A strict-correlation bound on the ground state of three electrons hopping on 5 sites of a square lattice

A finite lattice model has three spin-polarized electrons, at most one per site. The sites are A (0,0), B (1,0), C (0,1), D (1,1), E (2,1):

  A B
  C D E

The Coulomb pair energy 60/r is rounded to w = 60, 42, 30, 27 at squared distances r² = 1, 2, 4, 5. A trap 18r² around D gives the rounded site energies v = A 36, B 18, C 18, D 0, E 18. With n_i counting the particles on site i, the Hamiltonian is Ĥ = T + Σ v_i n_i + W, where W is the total repulsion and T hops with amplitude −t = −5 along the bonds AB, AC, BD, CD, DE. E₀ is its lowest eigenvalue.

Bounds are rounded outwards (lower ones down, upper ones up). Gaps come from the printed numbers.

The pair energies are
   B  C  D  E
A 60 60 42 27
B    42 60 42
C       60 30
D          60

Upper bounds. Without hopping, the best configuration (list of occupied sites) is BCE, with repulsion 42 + 42 + 30 = 114 and site energy 54, so E₀ ≤ 168. A trial vector from diagonalizing 10 states gives E₀ ≤ 163.67, with ⟨n⟩ = A 0.05, B 0.92, C 0.96, D 0.08, E 0.98 (rounding makes them total 2.99). Gaps are relative to the 4.33 that hopping gains.

Lower bounds. For any potential u, Ĥ = (T + Σ (v_i + u_i) n_i) + (W − Σ u_i n_i). The first part describes free fermions, and is at least the sum of its lowest filled levels, which are rounded down here. The second is classical, and is at least its minimum over the 10 configurations.
1. Take u = 0. The filled levels sum to −3.62 + 16.75 + 18.00 = 31.13. The classical minimum is 114, at BCE. So E₀ ≥ 145.13 (gap 428%).
2. Take u = −v, which leaves bare hopping. The filled levels sum to −10.68 − 3.32 + 0.00 = −14.00. The classical minimum is 114 + 54 = 168, at BCE. So E₀ ≥ 154.00 (gap 223%).
3. Take the mean field of the trial occupations, Σ_{j≠i} w_ij ⟨n_j⟩, rounded and shifted: u = (69, 15, 2, 100, 0). The filled levels sum to 17.63 + 19.42 + 32.33 = 69.38. The classical minimum is 129 − 169 = −40, at ADE. So E₀ ≥ 29.38 (gap 3101%).
4. Maximize over u, which is Kohn–Sham theory with the strictly correlated functional, and round: u = (13, 23, 23, 48, 0). The filled levels sum to 17.12 + 34.31 + 41.00 = 92.43. The classical minimum is 129 − 61 = 68, at ADE (tied with BCD and BCE). So E₀ ≥ 160.43 (gap 75%).

Before u is rounded, mixtures of the free ground states and of the classical minima share one density, A 0.16, B 0.84, C 0.84, D 0.18, E 0.98 (uncertified). The determinant of the filled levels is itself a trial state, with energy at most 166.1. The gap of 3.24 has two sources: the trial vector lies 1.45 above step 4's sum of levels and 1.79 above its classical minimum. Seven of the vector's likeliest configurations are
configuration | repulsion W | Σu | W − Σu above its minimum | probability
BCE | 42 + 42 + 30 = 114 | 46 | 0 | 0.8635
CDE | 60 + 30 + 60 = 150 | 71 | 11 | 0.0436
ACE | 60 + 27 + 30 = 117 | 36 | 13 | 0.0358
BCD | 42 + 60 + 60 = 162 | 94 | 0 | 0.0207
BDE | 60 + 42 + 60 = 162 | 71 | 23 | 0.0182
ABE | 60 + 27 + 42 = 129 | 36 | 25 | 0.0165
ACD | 60 + 42 + 60 = 162 | 84 | 10 | 0.0010

Changing the hopping, with u optimized anew and each gap relative to that hopping's gain:
t | E₀ ≥, with u = 0 | E₀ ≥, best u | E₀ ≤ | gap
1 | 149.7 | 167.467 | 167.802 | 169%
3 | 148.1 | 164.42 | 166.31 | 112%
5 | 145.1 | 160.43 | 163.67 | 75%
10 | 134.6 | 149.27 | 154.34 | 37%
30 | 82.1 | 99.76 | 105.45 | 9.1%
100 | −112.4 | −90.62 | −85.85 | 1.9%